Delsarte–Yudin and Cohn–Woo three-point bounds for 20 particles on the sphere S¹⁴ with the long-range repulsion −r^(3/2)

N = 20 classical particles lie on the unit sphere in ℝ¹⁵, and r is the chord between two. The energy E sums −r^(3/2) over all 190 pairs, and E₀ is its minimum.

Bounds are rounded outwards (lower ones down, upper ones up). The percentages that pairs and triples leave or close come from the printed bounds.

With t = x·y = 1 − r²/2, a pair has f(t) = −(2 − 2t)^(3/4). The zonal polynomials of S¹⁴ are P₁ = t, P₂ = (15t² − 1)/14, P₃ = (17t³ − 3t)/14, P₄ = (323t⁴ − 102t² + 3)/224, … By the addition theorem, each structure factor S_k = 1 + (1/10) Σ_pairs P_k(t) is a sum of squares. For h = Σ c_k P_k,
E = 200 c₀ − 10 h(1) + Σ_pairs (f − h) + 10 Σ_(k≥1) c_k S_k,
so E₀ ≥ 200 c₀ − 10 h(1) if h ≤ f and c₁, c₂, … ≥ 0.

Where should h touch f? The uniform moments are ⟨t^j⟩ = 0, 1/15, 0, … If S₁ to S_m vanished, a particle's 19 partners would have Σ t^j = 20⟨t^j⟩ − 1 = −1, 1/3, −1, … up to j = m. Rule m, the Gauss or Radau quadrature for these sums, puts w partners at each root t of a polynomial. As f's derivatives are nonnegative, its Hermite interpolant there is an h ≤ f. Each has c_k ≥ 0, and proves E₀ ≥ 10 Σ w f. The last column is the rule's own 1 + Σ w P_(m+1)(t), which no real configuration can make negative. All entries are calculated from the unrounded t and w.
m | polynomial | t (w) | f(t) | lower bound | S_(m+1)
1 | 19t + 1 | −1/19 (19) | −1.748 | −332.073 | −0.30
2 | (t + 1)(27t + 1) | −1 (0.31), −1/27 (18.69) | −2.828, −1.728 | −331.7614 | 0.84
At m = 3, 6t² + 21t + 1 has a root outside (−1, 1). Rule 2 has S₄ = 1.5, S₅ = 0.65, S₆ = 1.2, S₇ = 0.71, S₈ = 1.3, and nothing negative up to k = 14, so by duality those degrees add nothing.

For an explicit h of degree 2, round the nodes to −1, 0, 0 (doubled where h is tangent). Calculated unrounded and shown to 6 decimals, f's divided differences are
order 0: −2.828427, −1.681793, −1.681793
order 1: 1.146634, 1.261345
order 2: 0.11471
h = −2.828427 + 1.146634(t + 1) + 0.11471(t + 1)t
= −1.681793 + 1.261345t + 0.11471t²
= −1.674145 + 1.261345 P₁ + 0.107063 P₂.
Here f − h = (t + 1)t² f⁽³⁾(ξ)/6 ≥ 0, h(1) = −0.30574 and E₀ ≥ −331.772.

Could real particles follow rule 2? Call its shells A, B. The polynomials ℓ_a = Σ ℓ_ak P_k that are 1 on shell a and 0 on the others are −0.0385 − 1.0385 P₁, 1.0385 + 1.0385 P₁. Sums of their products would be uniform averages, so a pair in shell c, at t, would carry 20 Σ ℓ_ak ℓ_bk P_k(t)/n_k − ℓ_a(1)δ_bc − ℓ_b(1)δ_ac triangles with the other sides a and b, where n_k = 1, 15 counts harmonics. The table uses the unrounded t and ℓ.
ab on c | Gram determinant | count
AA on A | −4 | 0.746
AB on A | −1.075 | −1.438
BB on A | −0.005 | 20.13
AA on B | −1.075 | −0.024
AB on B | −0.005 | 0.331
BB on B | 0.996 | 17.361
The count is negative for AB on A and AA on B. The count is positive, although a negative determinant forbids the triangle, for AA on A, BB on A and AB on B.

For three distinct particles x, y, z let u = x·y, v = x·z, p = y·z − uv and q = (1 − u²)(1 − v²). The zonal polynomials of the azimuths about x become Q₀ = 1, Q₁ = p, Q₂ = (14p² − q)/13, Q₃ = (16p³ − 3pq)/13, Q₄ = (96p⁴ − 32p²q + q²)/65, Q₅ = (24p⁵ − 12p³q + pq²)/13, … Averaged over triples, M_k[i, j] = 18⟨u^i v^j Q_k⟩ + ⟨u^(i+j) (1 − u²)^k⟩ is positive semidefinite, by the same addition theorem, and the Gram determinant requires q ≥ p². A semidefinite program adds this up to total degree D, and interval arithmetic verifies its bound.
D | moments | nearest shells t (w) with w > 0.06, uncertified | lower bound | seconds
4 | 10 | −1 (0.3), −0.04 (18.6), 0.19 (0.1) | −331.7457 | 0.1
6 | 22 | −0.84 (0.4), −0.05 (12), 0.0001 (6.6) | −331.7286 | 0.4
8 | 40 | −1 (0.2), −0.17 (4.5), 0 (14.3) | −331.7106 | 0.6
10 | 66 | −1 (0.2), −0.17 (4.5), 0 (14.3) | no gain | 0.4
12 | 101 | −1 (0.2), −0.17 (4.5), 0 (14.3) | no gain | 1.0

The best of 1000 numerical descents has, numerically, the same distances around every particle. Its pairs lie at t = −1/3 (×30), 0 (×160), where f = −2.087, −1.682. Its verified energy gives −331.7106 ≤ E₀ ≤ −331.6902. Random positions average −317.45, so the correlation energy (the amount that the upper bound saves) is 14.24. Pairs alone leave 0.50% of the correlation energy. Triples close 22.1% of that at D = 4, 46.1% at D = 6, 71.3% at D = 8, 71.3% at D = 10 and 71.3% at D = 12, leaving 0.14%.

At D = 6 the gain over pairs (uncertified) falls to 7% without M₁ and 13% without M₂. It stays above 95% without any one of q ≥ p², M₀ and M₃. At D = 8, S₁ to S₄ are 0, 0.015, 0.93, 1.4 in the relaxed optimum (where 0 means under 10⁻⁴) and 0, 0, 1.1, 1.2 in the trial. On the trial, the certificate's slack comes from M₂ (84%), pairs off the contacts (15%) and smaller terms (1%). No pair's slack can exceed the gap, so interval bounds on it show that a ground state has every r ≥ 0.18.